A gap by homotopy, when a simple bound is too crude: 6 electrons in 6 orbitals of the cation CC(N)[NH3+]

The cation C₂H₉N₂⁺ (SMILES CC(N)[NH3+], with its heavy atoms numbered from the left). Bond lengths in Å: C1–C2 1.51; C2–N4 1.70; C2–H8 1.09. We keep 6 electrons in 6 localized RHF/6-31G orbitals, and freeze the other 28. Filled in the mean field: 1 = σ(C1–C2), 2 = σ(C2–N4), 3 = σ(C2–H8). Empty: 4 = σ*(C2–N4), 5 = σ*(C1–C2), 6 = σ*(C2–H8).
H = Σ h_pq E_pq + ½ Σ (pq|rs) (E_pq E_rs − δ_qr E_ps), where E_pq = a†_p↑ a_q↑ + a†_p↓ a_q↓. It is defined by these rounded integrals, in millihartree, with h_pq = h_qp and (pq|rs) = (qp|rs) = (rs|pq). Any others are small, and are set to zero.
h11 = −3167, h22 = −3003, h33 = −3135, h44 = −2545, h55 = −2157, h66 = −2199, h12 = −114, h13 = −143, h14 = −42, h15 = 332, h16 = −33, h23 = −120, h24 = −222, h25 = 23, h26 = −27, h34 = −51, h35 = 38, h36 = −315, h45 = 42, h46 = −37, h56 = 12
(11|11) = 703, (11|22) = 351, (11|33) = 415, (11|44) = 458, (11|55) = 633, (11|66) = 414, (22|22) = 690, (22|33) = 357, (22|44) = 529, (22|55) = 339, (22|66) = 346, (33|33) = 706, (33|44) = 461, (33|55) = 408, (33|66) = 647, (44|44) = 580, (44|55) = 445, (44|66) = 452, (55|55) = 622, (55|66) = 406, (66|66) = 643
(12|12) = 10, (13|13) = 18, (14|14) = 28, (15|15) = 153, (16|16) = 19, (23|23) = 11, (24|24) = 128, (25|25) = 9, (26|26) = 9, (34|34) = 31, (35|35) = 20, (36|36) = 161, (45|45) = 28, (46|46) = 26, (56|56) = 20
(11|12) = 2, (11|13) = 14, (11|14) = 1, (11|15) = −21, (11|16) = 1, (11|24) = 87, (11|25) = −25, (11|26) = −5, (11|34) = −11, (11|35) = −28, (11|36) = 100, (11|45) = −3, (11|46) = −19, (11|56) = −2, (22|12) = 22, (22|14) = 33, (22|15) = −66, (22|16) = −5, (22|23) = 23, (22|24) = −94, (22|25) = 9, (22|26) = −7, (22|34) = 35, (22|35) = 5, (22|36) = 64, (22|45) = −33, (22|46) = 30, (22|56) = 10, (33|13) = 23, (33|14) = −12, (33|15) = −101, (33|16) = 25, (33|23) = 3, (33|24) = 87, (33|25) = 5, (33|26) = 27, (33|34) = 4, (33|35) = −3, (33|36) = 10, (33|45) = 20, (33|46) = 7, (33|56) = −9, (44|12) = 15, (44|13) = 8, (44|14) = 14, (44|15) = −113, (44|16) = −2, (44|23) = 16, (44|24) = 44, (44|25) = −1, (44|26) = 1, (44|34) = 16, (44|35) = 1, (44|36) = 113, (44|45) = −8, (44|46) = 7, (44|56) = 12, (55|13) = 8, (55|15) = 1, (55|23) = 2, (55|24) = 84, (55|25) = −22, (55|26) = −2, (55|34) = −6, (55|35) = −22, (55|36) = 99, (55|46) = −15, (55|56) = 2, (66|12) = 3, (66|13) = 15, (66|14) = −7, (66|15) = −103, (66|16) = 18, (66|23) = −1, (66|24) = 86, (66|25) = 1, (66|26) = 24, (66|34) = 1, (66|35) = 1, (66|36) = −12, (66|45) = 14, (66|46) = 3, (66|56) = −4
(12|13) = −1, (12|14) = 15, (12|15) = −12, (12|16) = −3, (12|23) = 3, (12|24) = 5, (12|25) = −6, (12|34) = 6, (12|35) = 1, (12|36) = 3, (12|45) = −14, (12|46) = 3, (12|56) = 3, (13|14) = −4, (13|15) = −10, (13|16) = 16, (13|23) = −1, (13|24) = 3, (13|26) = 1, (13|34) = −4, (13|35) = −16, (13|36) = 7, (13|45) = 3, (13|46) = −1, (13|56) = −15, (14|15) = −4, (14|16) = −6, (14|23) = 6, (14|24) = −1, (14|25) = −11, (14|26) = 1, (14|34) = 12, (14|35) = 3, (14|36) = 1, (14|45) = −26, (14|46) = 9, (14|56) = 5, (15|16) = −2, (15|23) = −3, (15|24) = −36, (15|25) = −5, (15|26) = −1, (15|34) = −1, (15|35) = −5, (15|36) = −44, (15|45) = −1, (15|46) = 3, (15|56) = −5, (16|23) = −1, (16|25) = 2, (16|26) = 3, (16|34) = −2, (16|35) = −14, (16|36) = −4, (16|45) = 5, (16|46) = 1, (16|56) = −18, (23|24) = 4, (23|26) = 6, (23|34) = 17, (23|35) = 3, (23|36) = 12, (23|45) = −4, (23|46) = 13, (23|56) = 2, (24|25) = −13, (24|26) = 12, (24|34) = −2, (24|36) = 37, (24|45) = 9, (24|46) = −8, (24|56) = 4, (25|34) = −1, (25|35) = 2, (25|36) = −1, (25|45) = 11, (25|46) = 1, (26|34) = 11, (26|35) = 1, (26|36) = −8, (26|46) = 12, (26|56) = −1, (34|35) = 6, (34|36) = 5, (34|45) = −10, (34|46) = 25, (34|56) = 4, (35|36) = −5, (35|46) = 4, (35|56) = 17, (36|45) = 3, (36|46) = −3, (36|56) = 8, (45|46) = −7, (45|56) = −3, (46|56) = 1

The aim is a proved window on the lowest singlet level, starting from an operator below H whose levels can be written down. The exact low levels and their states were computed first, by diagonalization. No proof relies on them, but they were used to pose the problem, and help to choose where to start, which bounds to try or keep and when to stop. A ket such as |22ud00⟩ is the normalized, spin-adapted configuration with those occupations n1, n2, …, where u and d are single electrons that raise and lower the running spin by ½ (Condon–Shortley phases, creators in orbital order). Numbers are shown rounded, so 0.00 need not be exactly zero, and bounds are rounded outwards. Any number whose inputs aren't all shown comes from unrounded values, and a list of the lowest or largest may stop within a tie.

Setting up
E₁ ≤ E₂ ≤ … are the levels of H on the 175 singlet configurations of 6 electrons.
Measure energies from ⟨222000|H|222000⟩ = 2h11 + 2h22 + 2h33 + (11|11) + (22|22) + (33|33) + 4(11|22) + 4(11|33) + 4(22|33) − 2(12|12) − 2(13|13) − 2(23|23) = −2·3167 − 2·3003 − 2·3135 + 703 + 690 + 706 + 4·351 + 4·415 + 4·357 − 2·10 − 2·18 − 2·11 = −12097. The mean field of |222000⟩, F_pq = h_pq + Σ_r n_r [(pq|rr) − ½(pr|rq)], has F11 = −960, F22 = −918, F33 = −914, F44 = 164, F55 = 421, F66 = 426, F12 = −89, F13 = −109, F23 = −93, F45 = 21, F46 = −12 and F56 = 17, with the rest at most 1 in size.
The lowest diagonal energies:
  |222000⟩ at 0
  ⟨22ud00|H|22ud00⟩ = F44 − F33 − (33|44) + 2(34|34) = 164 + 914 − 461 + 2·31 = 679 (σ(C2–H8) → σ*(C2–N4))
  ⟨u22d00|H|u22d00⟩ = F44 − F11 − (11|44) + 2(14|14) = 164 + 960 − 458 + 2·28 = 722 (σ(C1–C2) → σ*(C2–N4))
  |2u2d00⟩ at 809, |22u0d0⟩ at 967

A trial state for E₁
Let ψ be the normalized lowest state in a trial space of selected configurations, with the mean μ (an upper bound), the residual r = (H − μ)ψ and the variance σ² = |r|². Select |222000⟩. Then μ = 0.0 and σ² = 84500. Adding a configuration f, with residual r and Δ = H_ff − μ, should lower μ by the second-order gain √(Δ²/4 + r²) − Δ/2 ≈ r²/Δ. Each addition cancels its share of σ², but brings new residuals.
Candidates to add:
  |220002⟩ (σ(C2–H8)² → σ*(C2–H8)²): r = 161, Δ = 1763, gain 15, share 31%
  |2udu0d⟩: r = −48, Δ = 1449.5, gain 1.6, share 3%
  |202200⟩ (σ(C2–N4)² → σ*(C2–N4)²): r = 128, Δ = 1574, gain 10, share 19%
  |u2d0ud⟩: r = 58, Δ = 1654.5, gain 2.0, share 4%
  |ud2ud0⟩: r = 47, Δ = 1497, gain 1.5, share 3%
  |022020⟩ (σ(C1–C2)² → σ*(C1–C2)²): r = 153, Δ = 1861, gain 12, share 28%
Add all but |2udu0d⟩ and |ud2ud0⟩, the best four of these for μ. Then μ = −38.696 and σ² = 15200. If the first level is E and the second is at least β > μ, then ⟨(H − E)(H − β)⟩ ≥ 0 gives Temple's bound E ≥ μ − σ²/(β − μ), whose last term is the loss.

Dropping every square
For any occupations ν, put ρ_pp = n_p − ν_p and, for p < q, ρ_pq = E_pq + E_qp. With a and b running over these pairs, H = c + Σ u_a ρ_a + W, where W = ½ Σ (a|b) ρ_a ρ_b and u_pq = h_pq + Σ_r [ν_r (pq|rr) − ½(pr|rq)]. Any part of W with a positive definite matrix is a sum of squares and can be dropped, as in Onsager's argument.
Take ν from |222000⟩, so that u_pq = F_pq + ½ Σ_r (ν_r − 1)(pr|rq):
  u11 = −960 + ½(703 + 10 + 18 − 28 − 153 − 19) = −694.5
  u22 = −918 + ½(10 + 690 + 11 − 128 − 9 − 9) = −635.5
  u33 = −914 + ½(18 + 11 + 706 − 31 − 20 − 161) = −652.5
  u44 = 164 + ½(28 + 128 + 31 − 580 − 28 − 26) = −59.5
  u55 = 421 + ½(153 + 9 + 20 − 28 − 622 − 20) = 177
  u66 = 426 + ½(19 + 9 + 161 − 26 − 20 − 643) = 176
  u24 = 0 + ½(15 − 94 + 17 − 44 − 11 − 12) = −64.5
  u12 = −76, u13 = −90.5, u14 = −6, u15 = −1, u16 = −6, u23 = −76.5, u25 = 8, u26 = −6, u34 = −3.5, u35 = 4.5, u36 = 2, u45 = 19, u46 = −10, u56 = 18
There W has the mean ½ Σ (pq|pq)⟨ρ_pq²⟩ = 28 + 153 + 19 + 128 + 9 + 9 + 31 + 20 + 161 = 558, so c = −558. The rounded matrix (a|b) is positive definite, by an exact check, once 1 is added to each (pq|pq) with p < q. As ρ_pq² ≤ 4, this shows that W ≥ −½·1·4·15 = −30. That leaves the one-electron operator 3377 + Σ u_pq E_pq. Rotating the orbitals to diagonalize u turns its diagonal into −828.6, −569.9, −591.4, −54.2, 194.7 and 160.4. The lowest fillings in this sector:
  222000, one singlet: 3377 − 2·828.6 − 2·569.9 − 2·591.44 = −602.9
  212100, one singlet: −602.9 + 569.9 − 54.2 = −87.2
  221100, one singlet: −602.87 + 591.44 − 54.2 = −65.6
  212001, one singlet: −602.87 + 569.92 + 160.41 = 127.5
  221001, one singlet: −602.87 + 591.44 + 160.4 = 149.0
So E₁ ≥ −603, E₂ ≥ −88, E₃ ≥ −66 and E₄ ≥ 127. With β = −88, which isn't above μ, there's no bound yet.

Putting the squares back gradually
Call that one-electron operator B. As V = H − B ≥ 0, every level of H(s) = B + sV rises with s. So start from a level of B that is high enough, and raise s, so that the level below rises towards it. A lower bound on that level there holds for all larger s, which leaves one level fewer to follow (Goerisch's and Plum's homotopy).
The eigenvalues θ₁ ≤ θ₂ ≤ … of H in a trial space of selected configurations (Ritz values) bound the levels from above. Their unit vectors φ_k, with the largest coefficient positive, have residuals r_k = (H − θ_k)φ_k outside that space. Lehmann's bound is Temple's for m states at once. If level m + 1 is at least β > θ_m, then levels 1 to m are at least the eigenvalues, in order, of the matrix L_kl = θ_k δ_kl − r_k·r_l/√((β − θ_k)(β − θ_l)). For every s, select the 120 configurations with at most three electrons moved from |222000⟩. Each bound is L's top eigenvalue. At each stage, scan all the remaining s up to 1, in steps of 0.02, and take the one with the highest bound plus 15s, which favours long steps. The rows show that s, up to two others near it and the one nearest the estimate. The homotopy was run from each of B's levels 3 to 8, in each of three trial spaces. The run below was picked, among those of at most four stages that raise s at least twice, for a wide gap at a low cost. A run with more stages reached β = 123 (computed).
At s = 0, θ₃ = −66 belongs to 0.72|u22d00⟩ − 0.59|2u2d00⟩ + …, in which ⟨V⟩ = 734. So it should reach β = 127 near s = 193/734 = 0.26. From the scan:
  s = 0.2: θ₃ = 86.4, L33 = 86.37 − 18.0/40.6 = 85.9, level 3 ≥ 85
  s = 0.24: θ₃ = 116.5, L33 = 116.5 − 21.9/10.5 = 114.4, level 3 ≥ 114
  s = 0.26: θ₃ = 131.5, too far
  s = 0.28: θ₃ = 146.4, too far
Take s = 0.24, so E₃ ≥ 114.
At s = 0.24, θ₂ = 73 belongs to 0.81|22ud00⟩ − 0.52|u22d00⟩ + …, in which ⟨V⟩ = 632. So it should reach β = 114 near s = 0.24 + 41/632 = 0.30. From the scan:
  s = 0.24: θ₂ = 73.2, L22 = 73.2 − 33.5/40.8 = 72.4, level 2 ≥ 72
  s = 0.28: θ₂ = 98.4, L22 = 98.4 − 47.1/15.6 = 95.4, level 2 ≥ 95
  s = 0.3: θ₂ = 110.9, L22 = 110.934 − 55.04/3.066 = 92.98, level 2 ≥ 92
  s = 0.32: θ₂ = 123.4, too far
Take s = 0.28, so E₂ ≥ 95.

Closing the window on E₁
With β = 95, E₁ ≥ −38.696 − 15200/134 = −153. From here, aim for a window of at most 2 on E₁.

Improving the trial state for E₁
The largest |r| are 46 on |2udu0d⟩, 45 on |ud2ud0⟩ and 33 on |2uud0d⟩. Totals above each cut:
  above 20: 13 configurations, gain 6.5, share 79%
  above 10: 22 configurations, gain 7.9, share 93%
  above 5: 34 configurations, gain 8.2, share 98%
  above 3: 49 configurations, gain 8.3, share 99.4%
This step's goal is to bring the window on E₁ below 1.8. Of the cuts on |r| that were tried (30, 20, 10, 5 and 3), take the highest that meets the goal. Add all above 3, and then any whose new residuals are above it, which takes the trial space from five to 74 configurations. Then μ = −46.58 and σ² = 156. So E₁ ≥ −46.579 − 156/142 = −47.68.

Result
So E₁ lies in [−47.68, −46.57], a window of 1.11. Diagonalization gives E₁ = −46.637 and E₂ = 526 (computed).

A second case: 6 electrons in 5 orbitals of the cation CC(N)[NH3+] with its C2–N3 bond stretched to 1.55 Å

The cation C₂H₉N₂⁺ (SMILES CC(N)[NH3+], with its heavy atoms numbered from the left), with its C2–N3 bond stretched from 1.35 to 1.55 Å. Bond lengths in Å: N3–H10 1.01. We keep 6 electrons in 5 localized RHF/cc-pVDZ orbitals, and freeze the other 28. Filled in the mean field: 1 = σ(N3–H10), 2 = σ(C2–N3), 3 = p(N3). Empty: 4 = σ*(C2–N3), 5 = σ*(N3–H10).
Now H has these integrals:
h11 = −3728, h22 = −3558, h33 = −3270, h44 = −2674, h55 = −2552, h12 = −205, h13 = −50, h14 = 48, h15 = −494, h23 = −45, h24 = 508, h25 = 2, h34 = 4, h35 = −4, h45 = −10
(11|11) = 782, (11|22) = 455, (11|33) = 548, (11|44) = 450, (11|55) = 682, (22|22) = 708, (22|33) = 522, (22|44) = 651, (22|55) = 423, (33|33) = 627, (33|44) = 503, (33|55) = 496, (44|44) = 653, (44|55) = 419, (55|55) = 667
(12|12) = 21, (13|13) = 51, (14|14) = 24, (15|15) = 163, (23|23) = 44, (24|24) = 172, (25|25) = 19, (34|34) = 25, (35|35) = 23, (45|45) = 20
(11|12) = 10, (11|13) = 4, (11|14) = 7, (11|15) = 63, (11|23) = −5, (11|24) = −128, (11|25) = 28, (11|34) = 10, (11|35) = 7, (11|45) = 4, (22|12) = 34, (22|13) = −4, (22|14) = −35, (22|15) = 106, (22|23) = 5, (22|24) = −37, (22|25) = −16, (22|34) = −10, (22|35) = −8, (22|45) = 6, (33|12) = 19, (33|13) = 19, (33|14) = −5, (33|15) = 128, (33|23) = 18, (33|24) = −130, (33|25) = −8, (33|34) = −6, (33|35) = 5, (33|45) = 21, (44|12) = 24, (44|13) = −1, (44|14) = −27, (44|15) = 112, (44|23) = 3, (44|24) = −15, (44|25) = −16, (44|34) = −8, (44|35) = −6, (44|45) = 10, (55|12) = 1, (55|13) = 3, (55|14) = 10, (55|15) = 12, (55|23) = −1, (55|24) = −118, (55|25) = 23, (55|34) = 6, (55|35) = 6, (55|45) = 8
(12|13) = −3, (12|14) = −20, (12|15) = 19, (12|23) = −1, (12|24) = −13, (12|25) = 11, (12|34) = −1, (12|35) = −1, (12|45) = −13, (13|14) = 5, (13|15) = 4, (13|23) = 22, (13|24) = −1, (13|25) = −1, (13|34) = −12, (13|35) = 27, (13|45) = 3, (14|15) = −8, (14|24) = −2, (14|25) = −11, (14|34) = 2, (14|35) = 3, (14|45) = 16, (15|23) = 1, (15|24) = −53, (15|25) = −14, (15|34) = 2, (15|35) = −2, (15|45) = 13, (23|24) = −5, (23|25) = −3, (23|34) = −25, (23|35) = 8, (23|45) = 2, (24|25) = −2, (24|34) = −3, (24|35) = 2, (24|45) = −13, (25|34) = 2, (25|35) = 2, (25|45) = −17, (34|35) = −5

The aim is a proved window on the lowest singlet level, starting from an operator below H whose levels can be written down. Again the exact levels and states were used to pose the problem, and help to choose where to start, which bounds to try or keep and when to stop.

Setting up
E₁ ≤ E₂ ≤ … are the levels of H on the 50 singlet configurations of 6 electrons.
Measure energies from ⟨22200|H|22200⟩ = 2h11 + 2h22 + 2h33 + (11|11) + (22|22) + (33|33) + 4(11|22) + 4(11|33) + 4(22|33) − 2(12|12) − 2(13|13) − 2(23|23) = −2·3728 − 2·3558 − 2·3270 + 782 + 708 + 627 + 4·455 + 4·548 + 4·522 − 2·21 − 2·51 − 2·44 = −13127. The mean field of |22200⟩ has F11 = −1012, F22 = −961, F33 = −598, F44 = 313, F55 = 445, F12 = −145, F13 = −34, F23 = −29 and F45 = 67, with the rest at most 2 in size.
The lowest diagonal energies:
  |22200⟩ at 0
  ⟨22ud0|H|22ud0⟩ = F44 − F33 − (33|44) + 2(34|34) = 313 + 598 − 503 + 2·25 = 458 (p(N3) → σ*(C2–N3))
  ⟨22u0d|H|22u0d⟩ = F55 − F33 − (33|55) + 2(35|35) = 445 + 598 − 496 + 2·23 = 593 (p(N3) → σ*(N3–H10))
  ⟨u22d0|H|u22d0⟩ = F44 − F11 − (11|44) + 2(14|14) = 313 + 1012 − 450 + 2·24 = 923 (σ(N3–H10) → σ*(C2–N3))
  |2u2d0⟩ at 967

A trial state for E₁
Select |22200⟩. Then μ = 0.0 and σ² = 68300.
Candidates to add:
  |20220⟩ (σ(C2–N3)² → σ*(C2–N3)²): r = 172, Δ = 1649, gain 18, share 43%
  |uu2dd⟩: r = −72.7, Δ = 1925, gain 2.7, share 8%
  |ud2ud⟩: r = 64, Δ = 1629, gain 2.5, share 6%
  |02202⟩ (σ(N3–H10)² → σ*(N3–H10)²): r = 163, Δ = 1961, gain 13, share 39%
Add |20220⟩ and |02202⟩, the best two of these for μ. Then μ = −30.9 and σ² = 11300.

Dropping every square
Take ν from |22200⟩, so that u_pq = F_pq + ½ Σ_r (ν_r − 1)(pr|rq):
  u11 = −1012 + ½(782 + 21 + 51 − 24 − 163) = −678.5
  u22 = −961 + ½(21 + 708 + 44 − 172 − 19) = −670
  u33 = −598 + ½(51 + 44 + 627 − 25 − 23) = −261
  u44 = 313 + ½(24 + 172 + 25 − 653 − 20) = 87
  u55 = 445 + ½(163 + 19 + 23 − 20 − 667) = 204
  u12 = −145 + ½(10 + 34 + 22 + 2 + 14) = −104
  u15 = −1 + ½(63 + 11 + 27 − 16 − 12) = 35.5
  u24 = 0 + ½(−20 − 37 − 25 + 15 + 17) = −25
  u13 = −23, u14 = −2, u23 = −18.5, u25 = −0.5, u34 = −1, u35 = −2, u45 = 50.5
There W has the mean ½ Σ (pq|pq)⟨ρ_pq²⟩ = 24 + 163 + 172 + 19 + 25 + 23 = 426, so c = −426. The matrix (a|b) is positive definite, by an exact check, so W ≥ 0. That leaves the one-electron operator 2793 + Σ u_pq E_pq. Rotating the orbitals to diagonalize u turns its diagonal into −781.1, −571.3, −259.3, 69.1 and 224.2. The lowest fillings in this sector:
  22200, one singlet: 2793 − 2·781.11 − 2·571.33 − 2·259.34 = −430.6
  22110, one singlet: −430.56 + 259.34 + 69.1 = −102.1
  22101, one singlet: −430.6 + 259.3 + 224.2 = 52.9
  21210, one singlet: −430.56 + 571.33 + 69.1 = 209.9
  22020, one singlet: −430.56 + 2·259.34 + 2·69.12 = 226.4
So E₁ ≥ −431, E₂ ≥ −103, E₃ ≥ 52 and E₄ ≥ 209. With β = −103, which isn't above μ, there's no bound yet.

Putting the squares back gradually
For every s, select the 44 configurations with at most three electrons moved from |22200⟩. The homotopy was run from each of B's levels 3 to 8, in each of two trial spaces. The run below was picked, among those of at most four stages that raise s at least twice, for a wide gap at a low cost. A run with more stages reached β = 273 (computed).
At s = 0, θ₃ = 53 belongs to 0.93|22u0d⟩ + 0.35|22ud0⟩ + …, in which ⟨V⟩ = 559. So it should reach β = 209 near s = 156/559 = 0.28. From the scan:
  s = 0.22: θ₃ = 172.9, L33 = 172.9 − 0.235/36.1 = 172.9, level 3 ≥ 172
  s = 0.28: θ₃ = 204.6, L33 = 204.6 − 0.423/4.40 = 204.5, level 3 ≥ 204
  s = 0.32: θ₃ = 225.5, too far
Take s = 0.28, so E₃ ≥ 204.
At s = 0.28, θ₂ = 51 belongs to 0.95|22ud0⟩ − 0.32|22u0d⟩ + …, in which ⟨V⟩ = 528. So it should reach β = 204 near s = 0.28 + 153/528 = 0.57. From the scan:
  s = 0.44: θ₂ = 134.0, L22 = 134.03 − 38.6/70.0 = 133.5, level 2 ≥ 133
  s = 0.54: θ₂ = 184.3, L22 = 184.3 − 114/19.7 = 178.5, level 2 ≥ 178
  s = 0.56: θ₂ = 194.2, L22 = 194.17 − 136/9.83 = 180.3, level 2 ≥ 180
Take s = 0.56, so E₂ ≥ 180.

Closing the window on E₁
With β = 180, E₁ ≥ −30.9 − 11300/211 = −85. From here, aim for a window of at most 5 on E₁.

Improving the trial state for E₁
The largest |r| are 59 on |ud2ud⟩, 55 on |uu2dd⟩ and 36 on |ud202⟩. Totals above each cut:
  above 30: four configurations, gain 4.5, share 77%
  above 20: seven configurations, gain 5.3, share 88%
  above 10: 11 configurations, gain 5.9, share 97%
  above 5: 15 configurations, gain 6.0, share 99%
This step's goal is to bring the window on E₁ below 4.6. Of the cuts on |r| that were tried (50, 30, 20 and 10), take the highest that meets the goal. Add all above 10, which takes the trial space from three to 14 configurations. Then μ = −36.24 and σ² = 441. So E₁ ≥ −36.24 − 441/216 = −38.29.

Result
So E₁ lies in [−38.29, −36.24], a window of 2.05. Diagonalization gives E₁ = −36.548 and E₂ = 402 (computed).